Matching powers in a factorization for a hindered plane rotor

(a) A plane rotor has H = −d²/dθ² + V with V = −43/32 + (7/8) cos θ − (13/8) cos 2θ + (3/8) cos 3θ − (9/32) cos 4θ, on 2π-periodic functions and in units of its rotational constant. E₀ is its lowest energy. Choose the factorization so as to cancel as much of V as possible. Does it give E₀ exactly?
(b) As in (a), with V = −103/32 + (5/4) cos θ − (7/2) cos 2θ + (3/2) cos 3θ − (9/32) cos 4θ.

Bounds are rounded outwards (lower ones down, upper ones up). Gaps and percentages come from the rounded numbers as printed.

(a) The ground state has no node, so work among states even in θ. With c = cos θ ∈ [−1, 1], V = −9c⁴/4 + 3c³/2 − c² − c/4.

For real W(θ), integrating ‖ψ′ + Wψ‖² by parts gives H = A†A + U, with A = d/dθ + W and U = V + W′ − W². As A†A ≥ 0, E₀ ≥ inf U, and a number lies under U if the difference can be written with no negative term. Take W = (ac + b) sin θ, and cancel the coefficients in U of
  c⁴: a² − 9/4 = 0, take a = 3/2
  c³: 2ab + 3/2 = 3b + 3/2 = 0, so b = −1/2

With W = (3c/2 − 1/2) sin θ,
  W′ = 3c² − c/2 − 3/2 and W² = −9c⁴/4 + 3c³/2 + 2c² − 3c/2 + 1/4
  U = 3c/4 − 7/4
  U + 5/2 = 3c/4 + 3/4 = (3/4)(c + 1) ≥ 0
so E₀ ≥ −5/2 = −2.5, though not with equality, as U isn't constant.

It pays to cancel less. For W = (9c/8 − 1) sin θ,
  W′ = 9c²/4 − c − 9/8 and W² = −81c⁴/64 + 9c³/4 + 17c²/64 − 9c/4 + 1
  U = −63c⁴/64 − 3c³/4 + 63c²/64 + c − 17/8
  U + 19/8 = −63c⁴/64 − 3c³/4 + 63c²/64 + c + 1/4 = (c + 1)[(c + 5/12)²(135/128 − 63c/64) + (43c/1024 + 137/2048)] ≥ 0
so E₀ ≥ −19/8 = −2.375.

Upper bound. The mean energy of any trial state is at least E₀. Take ψ = 1 − c, so that ψ′ = sin θ. Averaging over the normalized measure, ⟨cⁿ⁺²⟩/⟨cⁿ⟩ = (n + 1)/(n + 2) and odd moments vanish, so ⟨c²⟩ = 1/2, ⟨c⁴⟩ = 3/8 and ⟨c⁶⟩ = 5/16. Then
  norm = ⟨c² − 2c + 1⟩ = 1/2 + 1 = 3/2
  kinetic = ⟨−c² + 1⟩ = −1/2 + 1 = 1/2
  potential = ⟨−9c⁶/4 + 6c⁵ − 25c⁴/4 + 13c³/4 − c²/2 − c/4⟩ = −45/64 − 75/32 − 1/4 = −211/64
and E₀ ≤ (1/2 − 211/64)/(3/2) = −179/96 < −1.864.

A more flexible state does better. Take ψ = 1 − 2c + 2c², so that ψ′ = (2 − 4c) sin θ. With ⟨c⁸⟩ = 35/128 as well,
  norm = ⟨4c⁴ − 8c³ + 8c² − 4c + 1⟩ = 3/2 + 4 + 1 = 13/2
  kinetic = ⟨−16c⁴ + 16c³ + 12c² − 16c + 4⟩ = −6 + 6 + 4 = 4
  potential = ⟨−9c⁸ + 24c⁷ − 34c⁶ + 28c⁵ − 57c⁴/4 + 7c³/2 − c/4⟩ = −315/128 − 85/8 − 171/32 = −2359/128
and E₀ ≤ (4 − 2359/128)/(13/2) = −1847/832 < −2.219.

So −2.375 ≤ E₀ ≤ −2.219, a gap of 7.2% of the zero-point energy (2.18). Numerically (uncertified) E₀ ≈ −2.3221. On the same scale the lower bounds −2.500 and −2.375 miss it by 8.2% and 2.4%, and the upper bounds −1.864 and −2.219 by 21% and 4.7%.

(b) With c = cos θ ∈ [−1, 1], V = −9c⁴/4 + 6c³ − 19c²/4 − 13c/4.

Take W = (ac + b) sin θ, and cancel the coefficients in U of
  c⁴: a² − 9/4 = 0, take a = 3/2
  c³: 2ab + 6 = 3b + 6 = 0, so b = −2

With W = (3c/2 − 2) sin θ,
  W′ = 3c² − 2c − 3/2 and W² = −9c⁴/4 + 6c³ − 7c²/4 − 6c + 4
  U = 3c/4 − 11/2
  U + 25/4 = 3c/4 + 3/4 = (3/4)(c + 1) ≥ 0
so E₀ ≥ −25/4 = −6.25, though not with equality, as U isn't constant.

It pays to cancel less. For W = (23c/16 − 17/8) sin θ,
  W′ = 23c²/8 − 17c/8 − 23/16 and W² = −529c⁴/256 + 391c³/64 − 627c²/256 − 391c/64 + 289/64
  U = −47c⁴/256 − 7c³/64 + 147c²/256 + 47c/64 − 381/64
  U + 1787/288 = (c + 2/3)²[(c + 1)(245/768 − 47c/256) + 5/32] + (35/864)(c + 1) ≥ 0
so E₀ ≥ −1787/288 > −6.205.

Upper bound. Take ψ = 1 − 2c, so that ψ′ = 2 sin θ. Averaging over the normalized measure, ⟨cⁿ⁺²⟩/⟨cⁿ⟩ = (n + 1)/(n + 2) and odd moments vanish, so ⟨c²⟩ = 1/2, ⟨c⁴⟩ = 3/8 and ⟨c⁶⟩ = 5/16. Then
  norm = ⟨4c² − 4c + 1⟩ = 2 + 1 = 3
  kinetic = ⟨−4c² + 4⟩ = −2 + 4 = 2
  potential = ⟨−9c⁶ + 33c⁵ − 181c⁴/4 + 12c³ + 33c²/4 − 13c/4⟩ = −45/16 − 543/32 + 33/8 = −501/32
and E₀ ≤ (2 − 501/32)/3 = −437/96 < −4.552.

A more flexible state does better. Take ψ = 1 − 10c + 12c², so that ψ′ = (10 − 24c) sin θ. With ⟨c⁸⟩ = 35/128 as well,
  norm = ⟨144c⁴ − 240c³ + 124c² − 20c + 1⟩ = 54 + 62 + 1 = 117
  kinetic = ⟨−576c⁴ + 480c³ + 476c² − 480c + 100⟩ = −216 + 238 + 100 = 122
  potential = ⟨−324c⁸ + 1404c⁷ − 2403c⁶ + 1461c⁵ + 275c⁴/4 − 302c³ + 241c²/4 − 13c/4⟩ = −2835/32 − 12015/16 + 825/32 + 241/8 = −6269/8
and E₀ ≤ (122 − 6269/8)/117 = −5293/936 < −5.654.

So −6.205 ≤ E₀ ≤ −5.654, a gap of 15% of the zero-point energy (3.56). Numerically (uncertified) E₀ ≈ −6.1868. On the same scale the lower bounds −6.250 and −6.205 miss it by 1.8% and 0.51%, and the upper bounds −4.552 and −5.654 by 46% and 15%.